# Onsager's bound, improved by the squares of the random-phase approximation: one C–N π bond and one C–N σ bond of cyanamide

Cyanamide (CH₂N₂, SMILES NC#N, with its heavy atoms numbered from the left). Bond lengths in Å: N1–C 1.32; C–N3 1.15. We keep 4 electrons in 4 localized RHF/6-31G orbitals, and freeze the other 18. Filled in the mean field: 1 = σ(N1–C), 2 = π(C–N3). Empty: 3 = σ*(N1–C), 4 = π*(C–N3).

H = Σ h_pq E_pq + ½ Σ (pq|rs) (E_pq E_rs − δ_qr E_ps), where E_pq = a†_p↑ a_q↑ + a†_p↓ a_q↓. It is defined by these rounded integrals, in millihartree, with h_pq = h_qp and (pq|rs) = (qp|rs) = (rs|pq). Any others are zero.
h11 = −2548, h22 = −1735, h33 = −1278, h44 = −1419, h12 = −9, h13 = 98, h14 = −6, h23 = −2, h24 = −167, h34 = −12
(11|11) = 785, (11|22) = 363, (11|33) = 731, (11|44) = 450, (22|22) = 536, (22|33) = 372, (22|44) = 514, (33|33) = 733, (33|44) = 461, (44|44) = 535
(12|12) = 14, (13|13) = 171, (14|14) = 26, (23|23) = 14, (24|24) = 148, (34|34) = 34
(11|12) = 3, (11|13) = 33, (11|14) = 5, (11|23) = 3, (11|24) = 117, (11|34) = −4, (22|13) = −72, (22|23) = −2, (22|24) = −48, (22|34) = −2, (33|12) = 3, (33|13) = 37, (33|14) = 4, (33|23) = 3, (33|24) = 115, (33|34) = −4, (44|13) = −72, (44|14) = 1, (44|23) = −1, (44|24) = 2, (44|34) = −4
(12|13) = 3, (12|14) = 18, (12|23) = −13, (12|24) = −1, (12|34) = −21, (13|23) = 1, (13|24) = −31, (13|34) = 1, (14|23) = −17, (14|34) = −25, (23|24) = 2, (23|34) = 20, (24|34) = −1

Proved bounds are rounded outwards, the gaps between them come from the printed numbers, and a number after “at most” is rounded up. Means, estimates and other approximate numbers below are rounded one at a time, so a list of them can miss its exact total in the last digit, and one that shows as zero may just be small. The bounds and gains that are used to compare choices come from unrounded coefficients, so a proof with rounded ones can differ from them. Choices that are combined are tuned again together, so their gains do not simply add.

The aim is to bound the lowest energy E of 4 electrons from below, by writing H as nonnegative operators plus a one-electron operator. Write E12 for E_pq with p = 1 and q = 2, n1 = E11, T12 = E12 + E21 and |A|² = A†A.

## The repulsion as a sum of squares

Measure the densities from their mean-field values: δn1 = n1 − 2, δn2 = n2 − 2, δn3 = n3 and δn4 = n4. Let X_pq be δn_p for p = q and T_pq for p < q, and W = ½ Σ (pq|rs) X_pq X_rs, summed over p ≤ q and r ≤ s. Then H − W = Σ h_pq E_pq + J − S. Here J is the mean field's Hartree potential less its Hartree energy, and S = ½ Σ (pr|rq) E_pq is the self-interaction:
J = −4094 + 2296 n1 + 1798 n2 + 2206 n3 + 1928 n4 + 6 T12 − 78 T13 + 10 T14 + 2 T23 + 138 T24 − 12 T34
S = 498 n1 + 356 n2 + 476 n3 + 371.5 n4 + 2 T12 + 16 T13 + 3 T14 + 1.5 T23 − 4 T24 − 3 T34

Completing the square in each X in turn (a Cholesky factorization) writes W as a sum of squares of Hermitian operators, whose weights are all positive: δn1 393, δn2 184, δn3 25, δn4 9.5, T12 7.0, T13 59, T14 1.4, T23 0.88, T24 33, T34 0.11. Dropping W, as Onsager did, leaves
H ≥ −4094 − 750 n1 − 293 n2 + 452 n3 + 137.5 n4 − 5 T12 + 4 T13 + T14 − 1.5 T23 − 25 T24 − 21 T34
A one-electron operator is least when the lowest eigenvectors of its matrix are filled with two electrons each. Its eigenvalues, rounded down, are −750.1, −294.5, 137.5 and 453.4, so E ≥ −4094 − 2·750.1 − 2·294.5 = −6183.2. Here and below, weights and slacks are shown rounded, but the weights' signs and the bounds on the eigenvalues were checked in exact arithmetic.

## A trial state

H is small enough to diagonalize numerically, so we use the ground state and its energy to choose a short trial state, allowing up to seven configurations and 26 determinants in all. For an upper bound, mix these configurations, where |2200⟩ means a†_1↑ a†_1↓ a†_2↑ a†_2↓ acting on the vacuum, and so on:
φ1 = |2200⟩
φ2 = |2002⟩
φ3 = |0220⟩
φ4 = |↑↓↑↓⟩ − |↑↓↓↑⟩ − |↓↑↑↓⟩ + |↓↑↓↑⟩
φ5 = |0022⟩
The determinant |2200⟩ has the energy −2·2548 − 2·1735 + 785 + 536 + 4·363 − 2·14 = −5821. By the Slater–Condon rules, the lower triangle of ⟨φi|H + 5821|φj⟩ is
φ1: 0
φ2: 148, 955
φ3: 171, 0, 2524
φ4: 96, −22, −22, 6402
φ5: 0, 171, 148, 96, 3471
Take ψ = 100 φ1 − 15 φ2 − 7 φ3 − 2 φ4 + φ5. Then ⟨ψ|H + 5821|ψ⟩ = −363692 and ⟨ψ|ψ⟩ = 10291, so E ≤ −5821 − 363692/10291 ≤ −5856.3.

## Where the slack is

Dropping W treats every X as if it could stay at zero. But in |2200⟩ a transition density T_ia, from an orbital i to an emptier orbital a, has ⟨T_ia²⟩ = n_i − n_a, so the loss should be near ½ Σ (n_i − n_a)(ia|ia) = 171 + 26 + 14 + 148 = 359. The bounds are in fact about 326.9 apart, of which ⟨W⟩ in ψ is 290.5, and 36.3 is the one-electron operator's mean in ψ above its minimum. Rounding accounts for the remaining 0.1.

## Squares that nearly vanish on the ground state

The de-excitation E_ia gives zero on the mean-field state, so a square built around it wastes little. With a little T_ia added, w E_ia + c T_ia = (w + c) E_ia + c E_ai has the form of an annihilation operator of the random-phase approximation. For any C = Σ c_pq X_pq and w > 0,
|w E_ia + C|²/w = w E_ai E_ia + ½ (T_ia C + C T_ia) + C²/w + ½ [E_ai − E_ia, C].
The two middle terms come out of W. The commutator is a one-electron operator, by [E_pq, E_rs] = δ_qr E_ps − δ_ps E_rq. The first term has to be paid for by the gap between the two orbitals' levels, which are the coefficients of n_i and n_a in the bound on H above. The operator E_ai E_ia is at most 2, and vanishes if a is empty or i is full, so for any split w = u + v with u, v ≥ 0,
2u (2 − n_i) + 2v n_a − w E_ai E_ia ≥ 0.
Subtracting this from H raises level i by 2u and lowers level a by 2v. For an estimate take C = c T_ia alone. It uses up the term ½ K T_ia² of W, where K = (ia|ia), when c + c²/w = K/2, and its commutator c (n_a − n_i) then gains c for each electron that i has more than a. The levels meet when 2w + 2c reaches their gap Δ, which gives c = KΔ/(2K + 2Δ).

| excitation i → a | K | Δ | c | w | estimated gain |
| --- | --- | --- | --- | --- | --- |
| 1 → 3 | 171 | 1202 | 75 | 526 | 150 |
| 1 → 4 | 26 | 887.5 | 12.6 | 431 | 25 |
| 2 → 3 | 14 | 745 | 7 | 366 | 14 |
| 2 → 4 | 148 | 430.5 | 55 | 160 | 110 |

Excitations that share an orbital have to share its distance from the Fermi level, so begin with the best set that share none, leaving out any that gains under a tenth as much as the largest. That is 1 → 3 and 2 → 4, for an estimated gain of 260. Once T_ia² is used up, W can stay positive only if its other terms with T_ia go too. So each further X_pq enters C with about (ia|pq)/(1 + 2c/w), less whatever any other squares already take of that coupling. Since all the levels have to fit around one Fermi level, we take w and its split into u and v from a numerical optimization of every coefficient, and then tune them to suit this rule for C.

For 1 → 3 take u = 280 and v = 190:
1120 − 560 n1 + 380 n3 − 470 E31E13 ≥ 0
|470 E13 + C13|²/470 ≥ 0, with C13 = 73.7 T13 + 28.8 δn1 − 56.4 δn2 + 31.8 δn3 − 54.9 δn4 + 2.3 T12 + 0.8 T23 − 17 T24 + 0.7 T34
½ [E31 − E13, C13] = −73.7 n1 + 73.7 n3 − 0.4 T12 − 1.5 T13 − 0.35 T14 + 1.15 T23

For 2 → 4 take u = 64 and v = 72:
256 − 128 n2 + 144 n4 − 136 E42E24 ≥ 0
|136 E24 + C24|²/136 ≥ 0, with C24 = 52.8 T24 + 67 δn1 − 29.3 δn2 + 66 δn3 − 1.1 δn4 − 0.5 T12 − 4.9 T13 + 1.2 T23 − 0.5 T34
½ [E42 − E24, C24] = −52.8 n2 + 52.8 n4 − 0.25 T14 + 0.25 T23 − 14.1 T24 + 0.6 T34

Subtract all these nonnegative operators from H. An exact Cholesky factorization confirms that what remains of W is still a sum of squares. Its terms in the T_ia² are roughly
0.067 T13² + 13 T14² + 7.0 T23² + 0.086 T24²
Dropping it leaves
H ≥ −5470 − 116.3 n1 − 112.2 n2 − 1.7 n3 − 59.3 n4 − 4.6 T12 + 5.5 T13 + 1.6 T14 − 2.9 T23 − 10.9 T24 − 21.6 T34
Its eigenvalues, rounded down, are −119.8, −112, −63.6 and 5.6, so E ≥ −5470 − 2·119.8 − 2·112 = −5933.6.

The lower bound is at most 77.3 below the upper bound. Evaluating each nonnegative part in ψ shows where that slack lies.

| part | slack |
| --- | --- |
| the bound on E31E13 | 5.7 |
| the square for 1 → 3 | 5.4 |
| the bound on E42E24 | 6.3 |
| the square for 2 → 4 | 9.1 |
| what remains of W | 40.5 |
| the one-electron part | 10.3 |

## What to add next

- A square for another excitation takes its exchange integral out of W, but competes for the same gaps.
- The bound on E_ai E_ia is loose when both electrons have moved from i to a. Squares of pair operators can put that slack to use. A plain square leaves a loss of K − 2c = K²/(K + Δ), which is roughly twice the pair's true correlation energy, so they should win back about half of that.
- Any sum q of the δn is an integer, so q(q + 1) ≥ 0 and q(q − 1) ≥ 0. Subtracting a multiple of the first spends some of W to lower those orbitals' levels, and of the second to raise them, which can leave more room for u and v.
- A leftover term in T_ia lets the one-electron part mix i and a without paying any repulsion. Centring the squares on another density adds that density's potential, which can cancel the term.

With every coefficient optimized numerically, the inequalities used so far would give about −5932.2. The table has a selection of candidates. The last column is how much each candidate would add to that, optimized in the same way (computed, not proved).

| candidate | evidence | gain |
| --- | --- | --- |
| a square for 1 → 4 | what remains of W's T14² term is 25 in ψ, and level 4 is now 57 above level 1 | 15.5 |
| a square for 2 → 3 | what remains of W's T23² term is 14 in ψ, and level 3 is now 111 above level 2 | 15.7 |
| pair squares for 1 → 3 | ½ K²/(K + Δ) ≈ 10.6 | 9.7 |
| pair squares for 2 → 4 | ½ K²/(K + Δ) ≈ 18.9 | 15.9 |
| a downward shift of levels 2 and 4 | now at −112 and −59 | 0.0 |
| an upward shift of levels 2 and 4 | now at −112 and −59 | 0.0 |
| new centres | T24 has the coefficient −11, and level 4 is now 53 above level 2 | 9.3 |

Go through the best candidates in order of gain, keeping each that still adds enough to those already kept, up to three now and two more in a second and last round. What counts as enough is set afresh in each round, from its best gain and the distance to the upper bound. Take pair squares for 2 → 4, a square for 2 → 3 and a square for 1 → 4, for a bound of about −5886.2.

After that the others would add: pair squares for 1 → 3, 10.9; a downward shift of levels 2 and 4, 0.0; an upward shift of levels 2 and 4, 0.0; new centres, 2.9.

Take pair squares for 1 → 3 as well, for a bound of about −5875.3.

## The improved proof

Start again from Onsager's form of H, with new weights and with operators D in place of the C. The weights are found as before, and the D follow the same rule as the C. With that rule and the rounding, the proof can fall short of the optimized bound.

With the pair operator P_p = a_p↓ a_p↑, the bound on E_ai E_ia still holds after subtracting 2u |P_i†|² + 2v |P_a|². Put in their place 2u |P_i† + t P_a†|² + 2v |P_a + t P_i|², which nearly vanish if −t is near the amplitude for moving the pair from i to a. Since 2 (P_a†P_i + P_i†P_a) = T_ia² − 2 E_ai E_ia + n_a − n_i, 2|P_i|² ≤ n_i and 2|P_a†|² ≤ 2 − n_a, that gives
2u (2 − n_i) + 2v n_a + ½ s (T_ia² + n_a − n_i) + u t² (2 − n_a) + v t² n_i − w E_ai E_ia ≥ 0,
where s = 2 (u + v) t and w = u + v + s. We round u t² and v t² up.

For 1 → 3 take u = 210, v = 140 and s = 69, so that t ≈ 0.10:
844.2 − 453.1 n1 + 312.4 n3 + 34.5 T13² − 419 E31E13 ≥ 0
|419 E13 + D13|²/419 ≥ 0, with D13 = 45.7 T13 + 32.6 δn1 − 61.5 δn2 + 35.8 δn3 − 59.2 δn4 + 2.5 T12 + 0.8 T23 − 17.1 T24 + 0.7 T34
½ [E31 − E13, D13] = −45.7 n1 + 45.7 n3 − 0.4 T12 − 1.6 T13 − 0.35 T14 + 1.25 T23

For 2 → 4 take u = 54, v = 68 and s = 52, so that t ≈ 0.21:
221 − 130.9 n2 + 159.5 n4 + 26 T24² − 174 E42E24 ≥ 0
|174 E24 + D24|²/174 ≥ 0, with D24 = 38.6 T24 + 82.8 δn1 − 36.7 δn2 + 81.6 δn3 − 1.9 δn4 − 0.5 T12 − 7.1 T13 + 1.1 T23 − 0.8 T34
½ [E42 − E24, D24] = −38.6 n2 + 38.6 n4 − 0.25 T14 + 0.4 T23 − 17.4 T24 + 0.55 T34

For 2 → 3 take u = 0 and v = 64:
128 n3 − 64 E32E23 ≥ 0
|64 E23 + D23|²/64 ≥ 0, with D23 = 5.7 T23 + 2.3 δn1 − 1.1 δn2 + 2.1 δn3 − 0.5 δn4 − 8.9 T12 + 0.1 T13 − 6.4 T14 + 0.4 T24 + 14 T34
½ [E32 − E23, D23] = −5.7 n2 + 5.7 n3 − 0.05 T12 − 4.45 T13 − 1.6 T23 − 7 T24 + 0.2 T34

For 1 → 4 take u = 72 and v = 0:
288 − 144 n1 − 72 E41E14 ≥ 0
|72 E14 + D14|²/72 ≥ 0, with D14 = 10.6 T14 + 4.2 δn1 − 0.2 δn2 + 3.4 δn3 + 0.7 δn4 + 12.5 T12 − 7.2 T23 − 17.1 T34
½ [E41 − E14, D14] = −10.6 n1 + 10.6 n4 + 8.55 T13 + 1.75 T14 + 6.25 T24

Subtract all these nonnegative operators from H. An exact Cholesky factorization confirms that what remains of W is still a sum of squares. Its terms in the T_ia² are roughly
0.026 T13² + 0.20 T14² + 0.064 T23² + 0.14 T24²
Dropping it leaves
H ≥ −5447.2 − 96.6 n1 − 117.8 n2 − 39.8 n3 − 71.2 n4 − 4.55 T12 + 1.5 T13 − 0.15 T14 − 1.55 T23 − 6.85 T24 − 21.75 T34
Its eigenvalues, rounded down, are −120, −96, −81 and −28.7, so E ≥ −5447.2 − 2·120 − 2·96 = −5879.2.

The lower bound is at most 22.9 below the upper bound. Evaluating each nonnegative part in ψ shows where that slack lies.

| part | slack |
| --- | --- |
| the bound on E31E13 | 1.6 |
| the square for 1 → 3 | 0.9 |
| the bound on E42E24 | 1.4 |
| the square for 2 → 4 | 1.2 |
| the bound on E32E23 | 1.4 |
| the square for 2 → 3 | 1.8 |
| the bound on E41E14 | 1.6 |
| the square for 1 → 4 | 4.0 |
| what remains of W | 3.0 |
| the one-electron part | 6.0 |

## Result

So −5879.2 ≤ E ≤ −5856.3 is proved for this Hamiltonian. The window is 22.9 millihartree wide, against the 35.3 by which the upper bound lies below the mean-field determinant. Diagonalizing in floating point gives E ≈ −5856.9, which isn't part of the proof.

# The same method for 6 electrons in 5 orbitals of dihydroxycarbene with its O1–C and C–O3 bonds stretched to 2.20 Å

Dihydroxycarbene (CH₂O₂, SMILES O[C]O, with its heavy atoms numbered from the left), with its O1–C and C–O3 bonds stretched from 1.29 to 2.20 Å. Bond lengths in Å: O1–H4 0.99. We keep 6 electrons in 5 localized RHF/cc-pVDZ orbitals, and freeze the other 18. Filled in the mean field: 1 = σ(O1–H4), 2 = p(O1), 3 = s(C). Empty: 4 = p(C), 5 = σ*(O1–H4). The exchange integrals (pq|pq) listed below are rounded up, to keep the repulsion positive.

H = Σ h_pq E_pq + ½ Σ (pq|rs) (E_pq E_rs − δ_qr E_ps), where E_pq = a†_p↑ a_q↑ + a†_p↓ a_q↓. It is defined by these rounded integrals, in units of 10 millihartree, with h_pq = h_qp and (pq|rs) = (qp|rs) = (rs|pq). Any others are zero.
h11 = −342, h22 = −293, h33 = −227, h44 = −194, h55 = −215, h15 = −45, h24 = 10
(11|11) = 84, (11|22) = 64, (11|33) = 20, (11|44) = 21, (11|55) = 70, (22|22) = 76, (22|33) = 22, (22|44) = 24, (22|55) = 55, (33|33) = 63, (33|44) = 58, (33|55) = 19, (44|44) = 60, (44|55) = 20, (55|55) = 66
(12|12) = 6, (14|14) = 1, (15|15) = 18, (23|23) = 1, (24|24) = 1, (25|25) = 3, (34|34) = 12, (35|35) = 1
(11|15) = 10, (11|24) = −5, (11|35) = −1, (22|15) = 17, (22|24) = −6, (33|15) = 2, (33|24) = 3, (33|35) = 1, (44|15) = 2, (44|24) = 3, (44|35) = 1, (55|15) = 2, (55|24) = −4, (55|35) = −1
(12|14) = −1, (12|25) = 3, (15|24) = −2, (23|34) = 1

The aim is to bound the lowest energy E of 6 electrons from below, by writing H as nonnegative operators plus a one-electron operator.

## The repulsion as a sum of squares

Measure the densities from their mean-field values: δn1 = n1 − 2, δn2 = n2 − 2, δn3 = n3 − 2, δn4 = n4 and δn5 = n5. Then H − W = Σ h_pq E_pq + J − S.
J = −870 + 336 n1 + 324 n2 + 210 n3 + 206 n4 + 288 n5 + 58 T15 − 16 T24
S = 54.5 n1 + 43.5 n2 + 38.5 n3 + 37 n4 + 44 n5 + 7.5 T15 − 1.5 T24

Completing the square in each X in turn (a Cholesky factorization) writes W as a sum of squares of Hermitian operators, whose weights are all positive: δn1 42, δn2 14, δn3 28, δn4 3.2, δn5 3.7, T12 3.0, T14 0.42, T15 3.6, T23 0.50, T24 0.030, T25 0.60, T34 5.5, T35 0.38. Dropping W, as Onsager did, leaves
H ≥ −870 − 60.5 n1 − 12.5 n2 − 55.5 n3 − 25 n4 + 29 n5 + 5.5 T15 − 4.5 T24
Its eigenvalues, rounded down, are −60.84, −55.5, −26.46, −11.05 and 29.33, so E ≥ −870 − 2·60.84 − 2·55.5 − 2·26.46 = −1155.6.

## A trial state

H is small enough to diagonalize numerically, so we use the ground state and its energy to choose a short trial state, allowing up to seven configurations and 26 determinants in all. For an upper bound, mix these configurations, where |↑↑2↓↓⟩ means a†_1↑ a†_2↑ a†_3↑ a†_3↓ a†_4↓ a†_5↓ acting on the vacuum, and so on:
φ1 = |22200⟩
φ2 = |22020⟩
φ3 = |02202⟩
φ4 = |↑↑2↓↓⟩ − |↑↓2↑↓⟩ − |↓↑2↓↑⟩ + |↓↓2↑↑⟩
φ5 = |02022⟩
φ6 = |20202⟩
The determinant |22200⟩ has the energy −2·342 − 2·293 − 2·227 + 84 + 76 + 63 + 4·64 + 4·20 + 4·22 − 2·6 − 2·1 = −1091. By the Slater–Condon rules, the lower triangle of ⟨φi|H + 1091|φj⟩ is
φ1: 0
φ2: 12, 73
φ3: 18, 0, 200
φ4: −8, 0, −8, 592
φ5: 0, 18, 12, 0, 277
φ6: 3, 0, 6, 0, 0, 134
Take ψ = 100 φ1 − 16 φ2 − 9 φ3 + φ4 + φ5 − 2 φ6. Then ⟨ψ|H + 1091|ψ⟩ = −37739 and ⟨ψ|ψ⟩ = 10346, so E ≤ −1091 − 37739/10346 ≤ −1094.64.

## Where the slack is

Dropping W treats every X as if it could stay at zero. But in |22200⟩ a transition density T_ia, from an orbital i to an emptier orbital a, has ⟨T_ia²⟩ = n_i − n_a, so the loss should be near ½ Σ (n_i − n_a)(ia|ia) = 1 + 18 + 1 + 3 + 12 + 1 = 36. The bounds are in fact about 60.96 apart, of which ⟨W⟩ in ψ is 29.36, and 31.60 is the one-electron operator's mean in ψ above its minimum.

## Squares that nearly vanish on the ground state

| excitation i → a | K | Δ | c | w | estimated gain |
| --- | --- | --- | --- | --- | --- |
| 1 → 4 | 1 | 35.5 | 0.5 | 17.3 | 1.0 |
| 1 → 5 | 18 | 89.5 | 7.5 | 37.3 | 15.0 |
| 2 → 4 | 1 | −12.5 | none | none | none |
| 2 → 5 | 3 | 41.5 | 1.4 | 19.4 | 2.8 |
| 3 → 4 | 12 | 30.5 | 4.31 | 10.9 | 8.6 |
| 3 → 5 | 1 | 84.5 | 0.5 | 41.8 | 1.0 |

Excitations that share an orbital have to share its distance from the Fermi level, so begin with the best set that share none, leaving out any that gains under a tenth as much as the largest. That is 1 → 5 and 3 → 4, for an estimated gain of 23.6. Once T_ia² is used up, W can stay positive only if its other terms with T_ia go too. So each further X_pq enters C with about (ia|pq)/(1 + 2c/w), less whatever any other squares already take of that coupling.

For 1 → 5 take u = 17 and v = 12:
68 − 34 n1 + 24 n5 − 29 E51E15 ≥ 0
|29 E15 + C15|²/29 ≥ 0, with C15 = 7.18 T15 + 6.7 δn1 + 11.4 δn2 + 1.3 δn3 + 1.3 δn4 + 1.3 δn5 − 1.3 T24
½ [E51 − E15, C15] = −7.18 n1 + 7.18 n5 + 2.7 T15

For 3 → 4 take u = 19 and v = 0:
76 − 38 n3 − 19 E43E34 ≥ 0
|19 E34 + C34|²/19 ≥ 0, with C34 = 4.79 T34 + 0.7 T23
½ [E43 − E34, C34] = −4.79 n3 + 4.79 n4 + 0.35 T24

Subtract all these nonnegative operators from H. An exact Cholesky factorization confirms that what remains of W is still a sum of squares. Its terms in the T_ia² are roughly
0.50 T14² + 0.042 T15² + 0.44 T24² + 1.5 T25² + 0.0024 T34² + 0.50 T35²
Dropping it leaves
H ≥ −1014 − 19.32 n1 − 12.5 n2 − 12.71 n3 − 29.79 n4 − 2.18 n5 + 2.8 T15 − 4.85 T24
Its eigenvalues, rounded down, are −31.06, −19.77, −12.71, −11.24 and −1.74, so E ≥ −1014 − 2·31.06 − 2·19.77 − 2·12.71 = −1141.08.

The lower bound is at most 46.44 below the upper bound.

| part | slack |
| --- | --- |
| the bound on E51E15 | 0.48 |
| the square for 1 → 5 | 1.12 |
| the bound on E43E34 | 0.94 |
| the square for 3 → 4 | 0.10 |
| what remains of W | 6.33 |
| the one-electron part | 37.45 |
| rounding of the total and of the rows above | 0.02 |

## What to add next

With every coefficient optimized numerically, the inequalities used so far would give about −1140.26. The table has a selection of candidates. The last column is how much each candidate would add to that, optimized in the same way (computed, not proved).

| candidate | evidence | gain |
| --- | --- | --- |
| a square for 1 → 4 | what remains of W's T14² term is 1.0 in ψ, and level 4 is now 10.5 below level 1 | 1.05 |
| a square for 2 → 4 | what remains of W's T24² term is 0.9 in ψ, and level 4 is now 17.3 below level 2 | 0.27 |
| a square for 2 → 5 | what remains of W's T25² term is 2.9 in ψ, and level 5 is now 10.3 above level 2 | 0.68 |
| a square for 3 → 5 | what remains of W's T35² term is 1.0 in ψ, and level 5 is now 10.5 above level 3 | 0.81 |
| pair squares for 1 → 5 | ½ K²/(K + Δ) ≈ 1.51 | 1.63 |
| pair squares for 3 → 4 | ½ K²/(K + Δ) ≈ 1.69 | 0.11 |
| a downward shift of level 2 | now at −12.5 | 3.98 |
| an upward shift of levels 3 and 4 | now at −12.7 and −29.8 | 5.10 |
| new centres | T24 has the coefficient −4.9, and level 4 is now 17.3 below level 2 | 32.36 |

Take new centres, for a bound of about −1107.90.

After that the others would add: a square for 1 → 4, 1.31; a square for 2 → 4, 3.03; a square for 2 → 5, 1.80; a square for 3 → 5, 0.68; pair squares for 1 → 5, 1.17; pair squares for 3 → 4, 0.95; a downward shift of level 2, 0.29; an upward shift of levels 3 and 4, 0.37.

Take a square for 2 → 4 and a square for 2 → 5 as well, for a bound of about −1103.09.

## The improved proof

Start again from Onsager's form of H, with new weights and with operators D in place of the C.

For 1 → 5 take u = 21 and v = 11.8:
84 − 42 n1 + 23.6 n5 − 32.8 E51E15 ≥ 0
|32.8 E15 + D15|²/32.8 ≥ 0, with D15 = 7.34 T15 + 6.8 δn1 + 11.6 δn2 + 1.5 δn3 + 1.5 δn4 + 1.2 δn5 − 1.33 T24
½ [E51 − E15, D15] = −7.34 n1 + 7.34 n5 + 2.8 T15

For 3 → 4 take u = 11 and v = 0:
44 − 22 n3 − 11 E43E34 ≥ 0
|11 E34 + D34|²/11 ≥ 0, with D34 = 4.3 T34 + 0.6 T23
½ [E43 − E34, D34] = −4.3 n3 + 4.3 n4 + 0.3 T24

For 2 → 4 take u = 1 and v = 0:
4 − 2 n2 − E42E24 ≥ 0
|E24 + D24|²/1 ≥ 0, with D24 = 0.33 T24 − 2.7 δn1 − 3 δn2 + 1.9 δn3 + 1.9 δn4 − 2.3 δn5 − 0.04 T15
½ [E42 − E24, D24] = −0.33 n2 + 0.33 n4 − 2.45 T24

For 2 → 5 take u = 0 and v = 4:
8 n5 − 4 E52E25 ≥ 0
|4 E25 + D25|²/4 ≥ 0, with D25 = 1.16 T25 + 1.9 T12
½ [E52 − E25, D25] = −1.16 n2 + 1.16 n5 + 0.95 T15

To recentre, replace each X by X − x in the D and in what remains of W, and each E_ia in its square by E_ia − x_ia/2. These squares stay nonnegative, and the commutators don't change. The x are tuned numerically along with the weights, and x_ia tends to have the opposite sign to the leftover coefficient of T_ia:
−0.04 for δn1, −0.22 for δn2, −0.06 for δn3, 0.28 for δn4, 0.04 for δn5, 0.06 for T15, 0.24 for T24, −0.2 for T35
The old squares minus the new ones is linear in the X, and joins the one-electron part. It is Σ (pq|rs) x_pq (X_rs − ½ x_rs) + ½ Σ w x_ia (T_ia − ½ x_ia). That comes to
25.93948 − 10.36 n1 − 12.1 n2 + 8.22 n3 + 8.64 n4 − 8.44 n5 − 2.036 T15 + 2.26 T24 + 0.02 T35

Subtract all these nonnegative operators from H. An exact Cholesky factorization confirms that what remains of W is still a sum of squares. Its terms in the T_ia² are roughly
0.50 T14² + 0.016 T15² + 0.0072 T24² + 0.0036 T25² + 0.019 T34² + 0.50 T35²
Dropping it leaves
H ≥ −976.06052 − 21.52 n1 − 21.11 n2 − 20.98 n3 − 20.99 n4 − 19.54 n5 − 0.286 T15 − 0.09 T24 + 0.02 T35
Its eigenvalues, rounded down, are −21.57, −21.16, −20.99, −20.95 and −19.5, so E ≥ −976.06052 − 2·21.57 − 2·21.16 − 2·20.99 = −1103.50052.

The lower bound is at most 8.87 below the upper bound.

| part | slack |
| --- | --- |
| the bound on E51E15 | 0.54 |
| the square for 1 → 5 | 0.95 |
| the bound on E43E34 | 0.55 |
| the square for 3 → 4 | 0.62 |
| the bound on E42E24 | 0.00 |
| the square for 2 → 4 | 1.87 |
| the bound on E52E25 | 0.13 |
| the square for 2 → 5 | 0.58 |
| what remains of W | 3.37 |
| the one-electron part | 0.25 |
| rounding of the total and of the rows above | 0.01 |

## Result

So, rounding outwards, −1103.51 ≤ E ≤ −1094.64 is proved for this Hamiltonian. The window is 8.87 wide (about 89 millihartree), against the 3.64 by which the upper bound lies below the mean-field determinant. Diagonalizing in floating point gives E ≈ −1094.70, which isn't part of the proof.